Ground-state conditions on ⟨X⟩ for the mixed-field Ising antiferromagnet on the staggered dimer cubic lattice, J = (1, 0.3, 0.5), g = 0.8, h = 1

Spins 1/2 with Pauli matrices X, Y, Z sit on the infinite staggered dimer cubic lattice. Its 3D cell has two sites (A1, A2), and A2(−1,1,1) is A2 shifted by (−1,1,1) cells. Each cell's six bonds form three symmetry classes:
class 1, J₁ = 1: A1–A2 (making dimers)
class 2, J₂ = 0.3: A1–A2(−1,1,1) (making dimers)
class 3, J₃ = 0.5: A1–A2(−1,0,0), A1–A2(0,0,1), A1–A2(−1,1,0), A1–A2(0,1,1) (making sheets)
H = Σ J ZᵢZⱼ − h Σ Xᵢ − g Σ Zᵢ counts each bond once, with g = 0.8 and h = 1. Bound x, the mean of ⟨X⟩ over the sites, from both sides, for every periodic state that has the least energy per site, e.

Bounds and ranges are rounded outwards (lower ends down, upper ends up). Widths and percentages come from the printed numbers.

Let z₁, z₂, z₃ be the means of ⟨ZZ⟩ over each class, x that of ⟨X⟩ over the sites and m that of ⟨Z⟩ over the sites. Then e = 0.5 z₁ + 0.15 z₂ + z₃ − x − 0.8 m. A ground state is stationary, ⟨[H, O]⟩ = 0 for any local O. It is also stable, ⟨P†[H, P]⟩ ≥ 0, as no local operator P can lower its energy (Bratteli–Kishimoto–Robinson). Both conditions are linear in the state, so they survive averaging over symmetries.

Call A1 site 0 and its neighbours A2, A2(−1,1,1), A2(−1,0,0), A2(0,0,1), A2(−1,1,0), A2(0,1,1) sites 1 to 6. Then
  [H, Z₀]/2i = Y₀
  [H, Y₀]/2i = 0.8 X₀ − Z₀ − X₀Z₁ − 0.3 X₀Z₂ − 0.5 X₀Z₃ − 0.5 X₀Z₄ − 0.5 X₀Z₅ − 0.5 X₀Z₆
For P = aZ₀ + ibY₀, stability reads a²(x) + 2ab(1) + b²(0.8 m + x − z₁ − 0.3 z₂ − 2z₃) ≥ 0 for all real a and b. In particular a = ±b gives 2x + 0.8 m − z₁ − 0.3 z₂ − 2z₃ + 2 ≥ 0 and 2x + 0.8 m − z₁ − 0.3 z₂ − 2z₃ − 2 ≥ 0.
Stationarity of Y₀Z₁, with equivalent strings merged, is
  −x + 0.8 ⟨X₀Z₁⟩ + ⟨Y₀Y₁⟩ − z₁ − 0.3 ⟨X₀Z₁Z₂⟩ − 2⟨X₀Z₁Z₃⟩ = 0.

Any state bounds e from above. These repeat a unit along the given cell vectors, perhaps with commuting or disjoint gates on top, so that interval arithmetic can evaluate them on the infinite lattice.
optimized unit | repeated by | e ≤
two unentangled spins | (1,0,0) (0,1,0) (0,0,1) | −1.8100
two spins with 6 commuting gates exp(−iθSᶻSᶻ), one a bond, in local axes | (1,0,0) (0,1,0) (0,0,1) | −1.8110
one 16-site cluster | (2,0,0) (1,−2,0) (0,1,2) | −1.8107
one 16-site cluster joined by four 4-site gates | (2,0,0) (1,−2,0) (0,1,2) | −1.8109

The matrix ⟨P†Q⟩ over any list of operators is positive semidefinite in every state. A ground state averaged over symmetries keeps its energy, so entries can be equated under translations and 16 point operations, and many vanish or coincide by spin symmetries and time reversal. Optimizing over the remaining entries, or moments, is a semidefinite program, whose dual certificate is verified in interval arithmetic. The list is centred on A1, with 1 included, and reach is the sum of an operator's sites' distances from the centre, in bonds. This positivity uses X, Y, Z to reach 2 (75); H's own bond strings to reach 5 (114); other Pauli strings on bonds to reach 1 (48). Stability uses X, Y, Z to reach 1 (21); bond strings to reach 1 (54). The equations come from those short products O of two listed operators whose commutator needs no new moment. Each row minimizes and maximizes x, and also e where no trial energy is assumed.
row | constraints | moments | equations | x | width, of the possible 2 | e | seconds for x
1 | positivity, and e at most the unentangled state's | 1081 | 0 | 0.282 to 0.381 | 5.0% | ≥ −1.8136 | 4
2 | positivity, and e at most the best trial state's | 1081 | 0 | 0.290 to 0.373 | 4.2% | ≥ −1.8136 | 4
3 | positivity and stationarity, with no trial state | 1081 | 44 | −0.833 to 0.878 | 86% | −1.8132 to 2.5719 | 4
4 | row 3, and stability for P on one site | 1081 | 44 | 0.318 to 0.878 | 28% | −1.8132 to −1.0840 | 4
5 | row 3, and stability for sums of one-site operators | 1081 | 44 | 0.318 to 0.865 | 27% | −1.8132 to −1.1657 | 4
6 | row 5, with bond strings in those sums | 1443 | 91 | 0.322 to 0.856 | 27% | −1.8127 to −1.2304 | 7
7 | row 6 without stationarity | 1443 | 0 | 0.322 to 0.863 | 27% | −1.8128 to −1.2158 | 9
8 | row 6, and e at most the best trial state's | 1443 | 91 | 0.322 to 0.334 | 0.60% | ≥ −1.8127 | 8
9 | row 8 with longer lists | 3192 | 345 | 0.322 to 0.331 | 0.45% | ≥ −1.8121 | 44

Row 9 takes X, Y, Z to reach 2 (75) for stability. The trial energy alone (row 2) leaves a window of 0.083, stability and stationarity alone (row 6) leave 0.534, and together (row 8) they leave 0.012. With no wavefunction at all, the conditions prove e ≤ −1.2304, which is weaker than even the unentangled state.

The rows' certificates aren't printed. Row 9 gives the best lower bound on e, and a trial state the best upper one. So −1.8121 ≤ e ≤ −1.8110. Diagonalizing 16 sites with periods (2,−1,0) (1,0,2) (0,2,0) gives an uncertified −1.8111.
The result is 0.322 ≤ x ≤ 0.331, from row 9. The unentangled state has 0.319, which is ruled out, and the best trial state has 0.322. Row 8 also bounds other symmetry-averaged means:
mean | proved range
z₁ | −0.893 to −0.884
z₂ | −0.891 to −0.880
z₃ | −0.891 to −0.883
ZZ on A1–A1(1,0,0) (2 steps apart) | 0.882 to 0.892
ZZ on A1–A1(0,1,0) (2 steps apart) | 0.881 to 0.892
ZZ on A1–A2(0,1,0) (3 steps apart) | −0.894 to −0.877

At other fields, row 6 needs no trial state to give:
h | x | e | width of e's range, relative to its lower end
0.25 | 0.080 to 0.700 | −1.6601 to −0.5122 | 69%
0.5 | 0.160 to 0.764 | −1.6904 to −0.7582 | 55%
0.75 | 0.241 to 0.816 | −1.7411 to −0.9957 | 43%
1.25 | 0.403 to 0.886 | −1.9056 to −1.4640 | 23%
1.5 | 0.485 to 0.907 | −2.0199 to −1.6982 | 16%
2 | 0.650 to 0.936 | −2.3139 to −2.1704 | 6.2%